Diffusion coefficient of a generalized exclusion process with up to 2 particles a site

Each site of an infinite chain holds 0 to 2 particles. Strings of adjacent sites change at these rates:
10 ⇌ 01: 3 both ways
11 ⇌ 02: 1 both ways
20 ⇌ 11: 1 both ways
21 ⇌ 12: 3 both ways
In equilibrium the sites are independent, and 0, 1, 2 have probabilities 4/7, 2/7, 1/7. Particles are conserved, so there is no gap: if nothing else is conserved, hydrodynamics predicts that a wave of small wave number k relaxes at the rate Dk². Bound the Green–Kubo coefficient D.

Bounds are rounded outwards (lower ones down, upper ones up). Percentages come from the printed bounds, and the one after “at least” is rounded down.

The density is 4/7, and the particle number's variance per site is χ = 26/49. By the Varadhan–Spohn formula, Dχ is the infimum of ΣPc(d + δG)². The sum is over the forward moves, of probability P, rate c and particle displacement d, and δG is the change in any weighted count G of local patterns. G = 0 gives Dχ ≤ (8/49)(3) + (4/49) + (4/49) + (2/49)(3) = 38/49, so D ≤ 19/13.

Upper bounds. Let N count a pattern, with * for any site. Scaling one count optimally removes b²/A, where b = ΣPc·d·δG and A = ΣPc·δG². For G = N(12) − N(21), the flux Pc splits by (d, δG) as (1, −1): 144/2401, (1, 0): 162/343, (1, 1): 464/2401, (1, 2): 120/2401. The distinct gains from a pattern of up to 3 sites that contains no 0, alone or less its mirror image:
G | b | A | D ≤
N(12) | 40/343 | 456/2401 | 1.327
N(112) | 80/2401 | 0.08214 | 1.437
N(122) | 40/2401 | 0.03529 | 1.447
N(12) − N(21) | 80/343 | 1088/2401 | 1.236
N(112) − N(211) | 160/2401 | 0.1455 | 1.405
N(122) − N(221) | 80/2401 | 0.05494 | 1.424
Together, N(12) − N(21) and N(1*2) − N(2*1) have A = [[1088,−368], [−368,1152]]/2401 and b = (80/343, 0). The weights −A⁻¹b = (−0.577, −0.184) remove b·A⁻¹b, and give D ≤ 1.208.

Lower bounds. Take other reversible rates a, of either sign, on the same moves, such that forward minus backward rates in a window equal h(window less its last site) − h(window less its first). Then ΣPa·δG = 0 for every G, and Cauchy–Schwarz gives Dχ ≥ (ΣPad)²/Σ(Pa²/c).
With each rule padded to 2 sites, take a = 3 for 10→01, 2 for 11→02, 2 for 20→11, −1 for 21→12. Then h = 3[1] + 2[2], where brackets test a pattern. So Dχ ≥ (38/49)²/(170/147), and D ≥ 0.9800.
With each rule padded to 4 sites, take a = 10 for 0100→0010, 11 for 0101→0011, 8 for 0102→0012, 11 for 1100→1010, 12 for 1101→1011, 9 for 1102→1012, 8 for 2100→2010, 9 for 2101→2011, 6 for 2102→2012, 5 for 0110→0020, 7 for 0111→0021, 9 for 0112→0022, 3 for 1110→1020, 5 for 1111→1021, 7 for 1112→1022, 1 for 2110→2020, 3 for 2111→2021, 5 for 2112→2022, 5 for 0200→0110, 3 for 0201→0111, 1 for 0202→0112, 7 for 1200→1110, 5 for 1201→1111, 3 for 1202→1112, 9 for 2200→2110, 7 for 2201→2111, 5 for 2202→2112, −1 for 0210→0120, 4 for 0211→0121, 1 for 0212→0122, 4 for 1210→1120, 9 for 1211→1121, 6 for 1212→1122, 1 for 2210→2120, 6 for 2211→2121, 3 for 2212→2122. Then h = 10[*1*] + [*11] − 2[*12] + 5[*2*] + 2[*21] + 4[*22] − [1*1] + 2[1*2] + [11*] − 4[111] − 8[112] + 2[12*] + 4[121] − 4[122] + 2[2*1] + 4[2*2] − 2[21*] − 8[211] − 4[212] + 4[22*] − 4[221] − 8[222]. So Dχ ≥ (874/343)²/(75778/7203), and D ≥ 1.163.

Optimizing over all patterns, or all such rates, within a window:
sites | independent choices of a | D ≥ | D ≤ | seconds
2 | 2 | 0.9807 | 1.236 | <0.01
3 | 2 | 0.9807 | 1.208 | 0.01
4 | 8 | 1.164 | 1.2032 | 0.1
5 | 16 | 1.173 | 1.2022 | 1
6 | 54 | 1.1945 | – | 0.6

So 1.1945 ≤ D ≤ 1.2022, a width of 0.64% of the upper bound. The uncorrelated estimate G = 0 is too high by at least 21%. With the same rates at other densities (a on 5 sites, G on 4):
density | bound from G = 0 | D ≥ | D ≤
20/343 | 2.547 | 2.531 | 2.533
8/43 | 2.017 | 1.928 | 1.937
24/19 | 1.379 | 1.041 | 1.077
180/103 | 1.854 | 1.724 | 1.737